A ground-state bootstrap for a spin-½ chain with XXZ, ZXX and Z terms

Each site n ∈ ℤ has a spin ½, with Pauli matrices Xₙ, Yₙ, Zₙ, and

H = Σₙ [XₙXₙ₊₁Zₙ₊₂ + ZₙXₙ₊₁Xₙ₊₂ − Zₙ].

Without a trial state, bound ⟨ZₙXₙ₊₁Xₙ₊₂⟩ and the energy per site, e, in every translation-invariant ground state.

Bounds are rounded outwards (lower ones down, upper ones up). Widths and percentages come from the printed bounds.

A ground state is stationary and no local operator A can lower its energy, so ⟨[H, A]⟩ = 0 and ⟨A†[H, A]⟩ ≥ 0. Here

[H, Xₙ] = 2i(−Yₙ + Xₙ₋₂Xₙ₋₁Yₙ + YₙXₙ₊₁Xₙ₊₂),
[H, Yₙ] = 2i(Xₙ − Xₙ₋₂Xₙ₋₁Xₙ + Zₙ₋₂Xₙ₋₁Zₙ + Xₙ₋₁ZₙZₙ₊₁ + Zₙ₋₁ZₙXₙ₊₁ − XₙXₙ₊₁Xₙ₊₂ + ZₙXₙ₊₁Zₙ₊₂),
[H, Zₙ] = 2i(−Zₙ₋₂Xₙ₋₁Yₙ − Xₙ₋₁YₙZₙ₊₁ − Zₙ₋₁YₙXₙ₊₁ − YₙXₙ₊₁Zₙ₊₂).

A semidefinite program over locally translation-invariant density matrices on four spins gives only ⟨ZₙXₙ₊₁Xₙ₊₂⟩ ≤ 0.708. Each line adds one equation, or the real part of one inequality, rescaled and with its strings translated to the origin. It was picked for its gain and brevity, from up to 12 violated ones tried at that step. Its value at the previous optimum and the program's new bound follow.
- A = Z₁X₂ + 3iZ₁Y₂: ⟨5Z₁ + 3X₁X₂ − 5X₁X₂Z₃ − 15Z₁X₂X₃ + 3Z₁X₂X₃Z₄⟩ ≥ 3 (was −10.61), and now ⟨ZₙXₙ₊₁Xₙ₊₂⟩ ≤ 0.157.
- A = Z₁ + Z₂ + 2Z₁Z₂: ⟨4X₁X₂ + 6X₁X₂Z₃ − Y₁Y₂Z₃ + 6Z₁X₂X₃ − Z₁Y₂Y₃ + 4Z₁X₂X₃Z₄⟩ ≤ 0 (was 2.93), and now ⟨ZₙXₙ₊₁Xₙ₊₂⟩ ≤ 0.143.
- A = Z₁X₂ + iZ₁Y₂: ⟨Z₁ + X₁X₂ − X₁X₂Z₃ − 3Z₁X₂X₃ + Z₁X₂X₃Z₄⟩ ≥ 1 (was 0.80), and now ⟨ZₙXₙ₊₁Xₙ₊₂⟩ ≤ 0.109.
- A = X₂ − 2Z₁X₂ − 2iZ₁Y₂: ⟨13Z₁ + 8X₁X₂ − 4Z₁Z₂ − 9X₁X₂Z₃ − 25Z₁X₂X₃ − 4Z₁X₃X₄ + 8Z₁X₂X₃Z₄ + 4Z₁Z₂X₃X₄⟩ ≥ 8 (was 6.30), and now ⟨ZₙXₙ₊₁Xₙ₊₂⟩ ≤ 0.104.

Starting afresh from e ≤ 1.733:
- A = 2X₁X₂ + 2iX₁Y₂ − Y₁Y₂: ⟨13Z₁ + 10X₁X₂ − 6Z₁Z₂ − 13X₁X₂Z₃ − 9Z₁X₂X₃ − 2X₁X₂Z₄ − 2Z₁X₃X₄ + 4X₁X₂Z₃Z₄ + 2Z₁X₂X₃Z₄ + 2Z₁Z₂X₃X₄⟩ ≥ 6 (was −32.52), and now e ≤ 0.341.
- A = 2Y₁ − iX₁Z₂ + 2Y₁Z₂: ⟨5Z₁ − 4X₁X₂ + 8Z₁Z₂ − 27X₁X₂Z₃ − 4Y₁Y₂Z₃ − 17Z₁X₂X₃ − 4Z₁Y₂Y₃ + 4X₁X₂Z₄ − 8X₁X₂Z₃Z₄ − 4Z₁X₂X₃Z₄⟩ ≥ 4 (was −17.71), and now e ≤ 0.103.
- A = 2Y₁ + iX₁Z₂ + 2iZ₁X₂: ⟨29Z₁ − 19X₁X₂Z₃ + 4Y₁Y₂Z₃ − 25Z₁X₂X₃ + 4Z₁Y₂Y₃ + 8Z₁Z₂Z₃ − 4X₁X₂Z₄ + 8Z₁X₂X₄⟩ ≥ 0 (was −8.11), and now e ≤ 0.061.
The short conditions tried left ⟨ZₙXₙ₊₁Xₙ₊₂⟩ ≥ −0.708 almost or wholly unchanged.

The state may be averaged over complex conjugation and over the Pauli strings that commute with H, which settles many equations. With the remaining ones that fit the window (for single strings A within it), and the inequalities of all A on k adjacent spins, the bounds are as follows. Widths are those of e, relative to the estimate |e| ≈ 1.59201 from the trial state below.

spins | k | equations | ⟨ZₙXₙ₊₁Xₙ₊₂⟩ | e | width / |e| | time
3 | 1 | 0 | −1 to 0.506 | −2.155 to 0.001 | 135% | 0.04 s
4 | 2 | 2 | −0.708 to 0.061 | −1.733 to −0.127 | 101% | 0.07 s
5 | 3 | 10 | −0.541 to −0.345 | −1.600 to −0.675 | 58% | 0.6 s
6 | 3 | 46 | −0.522 to −0.357 | −1.5985 to −0.772 | 52% | 6 s

A matrix-product state of bond dimension 32 has ⟨ZₙXₙ₊₁Xₙ₊₂⟩ = −0.4257 and proves e ≤ −1.59201. On six spins:

conditions | ⟨ZₙXₙ₊₁Xₙ₊₂⟩
equations only | −0.536 to 0.536
equations, k = 1 | −0.536 to 0.338
equations, k = 2 | −0.536 to −0.008
equations, k = 3 | −0.522 to −0.357
e ≤ −1.59201 only | −0.467 to −0.409
equations, k = 3, e ≤ −1.59201 | −0.442 to −0.425

The interval from commutators, of width 0.165, is 2.8 times wider than the one from the trial energy, of width 0.058. On six spins positivity alone gives e ≥ −1.5985, and commutators add nothing to these digits. Without a trial state, the best bounds are −0.522 ≤ ⟨ZₙXₙ₊₁Xₙ₊₂⟩ ≤ −0.357 and −1.5985 ≤ e ≤ −0.772. They come from the first table's row for six spins. The programs' certificates are not printed.